Ising model on the triangular lattice, with J₁, J₂, J₃, J₅ and h

The infinite triangular lattice consists of the integer points (x, y), with metric R² = x² + xy + y². Each site has a spin σ = ±1, and H = Σ J σᵢσⱼ − Σ h σᵢ, counting each pair once, with couplings labelled by symmetry class.

class | R² | example | pairs per site
1 | 1 | (0,0) to (1,0) | 3
2 | 3 | (0,0) to (1,1) | 3
3 | 4 | (0,0) to (2,0) | 3
5 | 9 | (0,0) to (3,0) | 3

Bound the ground-state energy per site, E₀, for (J₁, J₂, J₃, J₅, h) = (6, 4, 3, 2, 17), (3, −1, 2, 1, 29), (20, 18, 10, 19, 307) and (4, 1, 1, −1, 3).

With spatial averages M = ⟨σ⟩ and C = ⟨σᵢσⱼ⟩, the energy per site is E = 3J₁C₁ + 3J₂C₂ + 3J₃C₃ + 3J₅C₅ − hM. An inequality that holds in every state of a small cluster can be averaged over all the cluster's symmetry images. That makes it a linear constraint on these moments in any configuration, periodic or not. Below, a, b, c, … are the values on a cluster's sites, in order, and brackets give the classes of their pairs. Each step adds a constraint that the last optimum violates, and minimizes E again. The steps were picked from a wider search, with the final certificate known.

For (6, 4, 3, 2, 17), E = −17M + 18C₁ + 12C₂ + 9C₃ + 6C₅. Term by term, E ≥ −62 at the moments (M, C₁, C₂, C₃, C₅) = (1, −1, −1, −1, −1).
On the pair a (0,0), b (1,1) [in class 2], L₁ = ⟨(1−a)(1−b)⟩ = 1 − 2M + C₂ ≥ 0. It was −2 at the last optimum; now linear programming gives E ≥ −45 at (0, −1, −1, −1, −1).
On the equilateral triangle a (0,0), b (1,0), c (0,1) [all pairs in class 1], ⟨(a+b+c)²⟩ = 3 + 6C₁ ≥ 1, as the sum is odd, so L₂ = 1 + 3C₁ ≥ 0. It was −2; now E ≥ −33 at (0, −1/3, −1, −1, −1).
On (0,0), (2,0), (0,2) [all pairs in class 3], (a+b+c)² ≥ 1 gives L₃ = 1 + 3C₃ ≥ 0. It was −2; now E ≥ −27 at (0, −1/3, −1, −1/3, −1).
On (0,0), (3,0), (0,3) [all pairs in class 5], (a+b+c)² ≥ 1 gives L₄ = 1 + 3C₅ ≥ 0. It was −2; now E ≥ −23 at (0, −1/3, −1, −1/3, −1/3).
On (2,0), (0,1), (1,2) [all pairs in class 2], (a+b+c)² ≥ 1 gives L₅ = 1 + 3C₂ ≥ 0. It was −2; now E ≥ −62/3 at (1/3, −1/3, −1/3, −1/3, −1/3).
On the straight row a (−1,0), b (0,0), c (1,0), d (2,0) [ab, bc, cd in class 1; ac, bd in 3; ad in 5], ⟨(a+b+c+d−1)²⟩ = 5 − 8M + 6C₁ + 4C₃ + 2C₅ ≥ 1, so L₆ = 2 − 4M + 3C₁ + 2C₃ + C₅ ≥ 0. It was −4/3; now E ≥ −15 at (0, −1/3, −1/3, −1/3, −1/3).
On the regular hexagon a (1,0), b (2,0), c (0,1), d (2,1), e (0,2), f (1,2) [ab, ac, bd, ce, df, ef in 1; ad, ae, bc, bf, cf, de in 2; af, be, cd in 3], ⟨(a+b+c+d+e+f−1)²⟩ = 7 − 12M + 12C₁ + 12C₂ + 6C₃ ≥ 1, so L₇ = 1 − 2M + 2C₁ + 2C₂ + C₃ ≥ 0. It was −2/3; now E ≥ −11 at (0, −1/3, 0, −1/3, −1/3).
On a (0,0), b (1,0), c (2,0), d (0,1), e (1,1), f (0,2) [ab, ad, bc, bd, be, ce, de, df, ef in 1; ae, bf, cd in 2; ac, af, cf in 3], ⟨(a+b+c+d+e+f−1)²⟩ = 7 − 12M + 18C₁ + 6C₂ + 6C₃ ≥ 1, so L₈ = 1 − 2M + 3C₁ + C₂ + C₃ ≥ 0. It was −1/3; now E ≥ −52/5 at (1/5, −1/15, −1/15, −1/3, −1/3).
The certificate is E + 52/5 = (1/6)L₃ + (26/15)L₄ + (4/5)L₆ + (51/10)L₇ + (9/5)L₈, in which no term is negative. From above, a search of periodic cells suggests σ = −1 only where x − y ≡ 0, 1 mod 5 (5-site cell). Per cell 8 of 15, 8 of 15, 10 of 15 and 10 of 15 pairs are antiparallel, which matches the optimum, so E₀ = −52/5.
Relative to the ordering energy (a uniformly random configuration’s energy minus this one’s), 52/5, the gap went 496%, 333%, 217%, 160%, 121%, 99%, 44%, 5.8%, 0, and dropping one constraint reopens it to 3.2% (L₃), 33% (L₄), 6.8% (L₆), 22% (L₇) or 5.8% (L₈). The simpler choice of σ = −1 only where x − y ≡ 0, 1 mod 4 (4-site cell) has moments (0, −1/3, 1/3, −1/3, −1/3), so the certificate's nonzero term is L₇ = 2/3, and it lies (51/10)·(2/3) = 17/5 above the lower bound.

For (3, −1, 2, 1, 29), E = −29M + 9C₁ − 3C₂ + 6C₃ + 3C₅. With L₁ to L₈, E ≥ −26 at (1, −1/3, 1, 1, 1).
On (0,0), (1,0) [in class 1], L₉ = ⟨(1−a)(1−b)⟩ = 1 − 2M + C₁ ≥ 0. It was −4/3, but (1, 1, 1, −1/3, −1/3) still reaches −26.
On (0,0), (2,0) [in class 3], L₁₀ = ⟨(1−a)(1−b)⟩ = 1 − 2M + C₃ ≥ 0. It was −4/3; now E ≥ −166/9 at (5/9, 1/9, 1, 1/9, −1/3).
On (0,0), (3,0), (1,1) [ac, bc in 2; ab in 5], (a+b−c)² ≥ 1 gives L₁₁ = 1 − 2C₂ + C₅ ≥ 0. It was −4/3; now E ≥ −148/9 at (5/9, 1/9, 1/3, 1/9, −1/3).
On the centred triangle a (0,0), b (3,0), c (1,1), d (0,3) [ac, bc, cd in 2; ab, ad, bd in 5], ⟨(a+b−c+d−1)²⟩ = 5 − 4M − 6C₂ + 6C₅ ≥ 1, so L₁₂ = 2 − 2M − 3C₂ + 3C₅ ≥ 0. It was −10/9; now E ≥ −172/11 at (5/11, −1/11, 7/11, −1/11, 3/11).
On the sites of L₈, ⟨(a+b+c+d+e+f−3)²⟩ = 15 − 36M + 18C₁ + 6C₂ + 6C₃ ≥ 1, so L₁₃ = 7 − 18M + 9C₁ + 3C₂ + 3C₃ ≥ 0. It was −4/11; now E ≥ −31/2 at (1/2, 0, 2/3, 0, 1/3).
The certificate is E + 31/2 = (45/8)L₉ + (39/8)L₁₀ + (9/8)L₁₁ + (5/8)L₁₂ + (3/8)L₁₃. Take σ = −1 only where x − y ≡ 0, 3 mod 8 (8-site cell). Per cell 12 of 24, 4 of 24, 12 of 24 and 8 of 24 pairs are antiparallel, which matches the optimum, so E₀ = −31/2.
Relative to the ordering energy, 31/2, the gap went 68%, 68%, 19%, 6.1%, 0.88%, 0, and dropping one constraint reopens it to 16% (L₉), 42% (L₁₀), 1.9% (L₁₁), 5.4% (L₁₂) or 0.88% (L₁₃). As C₂ = 2/3 − (3/4)L₉ − (1/4)L₁₀ − (3/4)L₁₁ + (1/4)L₁₂ + (1/12)L₁₃, any configuration within ε of E₀ has 2/3 − (2/3)ε ≤ C₂ ≤ 2/3 + (2/5)ε.

For (20, 18, 10, 19, 307), E = −307M + 60C₁ + 54C₂ + 30C₃ + 57C₅. With L₁ to L₁₃, E ≥ −955/6 at (1/2, 2/9, 0, 0, −1/3).
On (0,0), (3,0) [in class 5], L₁₄ = ⟨(1−a)(1−b)⟩ = 1 − 2M + C₅ ≥ 0. It was −1/3; now E ≥ −1697/12 at (5/12, 1/6, −1/6, −1/6, −1/6).
On the sites of L₇, ⟨(a+b+c+d+e+f−3)²⟩ = 15 − 36M + 12C₁ + 12C₂ + 6C₃ ≥ 1, so L₁₅ = 7 − 18M + 6C₁ + 6C₂ + 3C₃ ≥ 0. It was −1; now E ≥ −413/3 at (2/3, 1/3, 1/3, 1/3, 1/3).
On the centred hexagon a (1,0), b (2,0), c (0,1), d (1,1), e (2,1), f (0,2), g (1,2) [ab, ac, ad, bd, be, cd, cf, de, df, dg, eg, fg in 1; ae, af, bc, bg, cg, ef in 2; ag, bf, ce in 3], ⟨(a+b+c+d+e+f+g−4)²⟩ = 23 − 56M + 24C₁ + 12C₂ + 6C₃ ≥ 1, so L₁₆ = 11 − 28M + 12C₁ + 6C₂ + 3C₃ ≥ 0. It was −2/3; now E ≥ −136 at (3/5, 1/3, 1/5, 1/5, 1/5).
The certificate is E + 136 = 9L₁ + (15/2)L₁₀ + 57L₁₄ + 5L₁₅ + (5/2)L₁₆. Take σ = −1 only where 4x − 3y ≡ 0, 2, 5, 7 mod 20 (20-site cell). Per cell 20 of 60, 24 of 60, 24 of 60 and 24 of 60 pairs are antiparallel, which matches the optimum, so E₀ = −136.
Relative to the ordering energy, 136, the gap went 17%, 4.0%, 1.2%, 0, and dropping one constraint reopens it to 4.4% (L₁), 7.4% (L₁₀), 12% (L₁₄), 3.5% (L₁₅) or 1.2% (L₁₆). For general couplings the multipliers are (3h − 15J₁ − 3J₂ − 18J₃ − 18J₅)/5 on L₁, (12J₃ + 3h − 15J₁ − 18J₂ − 18J₅)/10 on L₁₀, 3J₅ on L₁₄, (5J₁ + 12J₂ + 12J₃ + 12J₅ − 2h)/10 on L₁₅ and (h − 6J₂ − 6J₃ − 6J₅)/10 on L₁₆. Varying h alone, the proof holds for 292 ≤ h ≤ 332. Above 332 the structure is beaten by σ = −1 only where 2x − y ≡ 0 mod 7 (7-site √7×√7 cell), with moments (5/7, 3/7, 3/7, 3/7, 3/7).

For (4, 1, 1, −1, 3), E = −3M + 12C₁ + 3C₂ + 3C₃ − 3C₅. With L₁ to L₁₆, E ≥ −8 at (−1/3, −1/3, −1/3, −1/3, 1).
On a (1,−1), b (2,−1), c (0,0), d (1,0), e (2,0), f (0,1), g (1,1), k (2,1), l (0,2), m (1,2), add these lines, whose means follow the arrows:
  3(ab + ac + km + lm) + 2(bd + be + cd + cf + de + df + dg + eg + ek + fg + fl + gk + gl) + ad + gm → 40C₁
  2(bc + bg + cg + dk + dl + ef + kl) + ae + af + em + fm → 18C₂
  2(bf + bk + ce + cl + el + fk) + ag + dm → 14C₃
  −8am → −8C₅
  2(bl + ck) − (ak + al + bm + cm) → 0, in a further class 4, with R² = 7
Over 2¹⁰ states the least sum is −16, so L₁₇ = 8 + 20C₁ + 9C₂ + 7C₃ − 4C₅ ≥ 0. It was −8; now E ≥ −20/3 at (1/9, −1/3, 5/9, −1/3, 1).
The certificate is E + 20/3 = (25/18)L₂ + (1/9)L₃ + (3/2)L₈ + (1/6)L₁₇ + (7/3)(1 − C₅). Take σ = −1 only at (0,0), (2,0), (1,1), (2,2), with periods (3,0), (0,3) (9-site 3×3 cell). Per cell 18 of 27, 6 of 27, 18 of 27 and 0 of 27 pairs are antiparallel, which matches the optimum, so E₀ = −20/3.
Relative to the ordering energy, 20/3, the gap went 20%, 0, and dropping one constraint reopens it to 35% (L₂), 2.9% (L₃), 6.7% (L₈) or 20% (L₁₇). As C₂ = 5/9 − (20/27)L₂ − (7/27)L₃ + (1/9)L₁₇ − (4/9)(1 − C₅), any configuration within ε of E₀ has 5/9 − (7/3)ε ≤ C₂ ≤ 5/9 + (2/3)ε.

The searches whose results were kept took 1 s.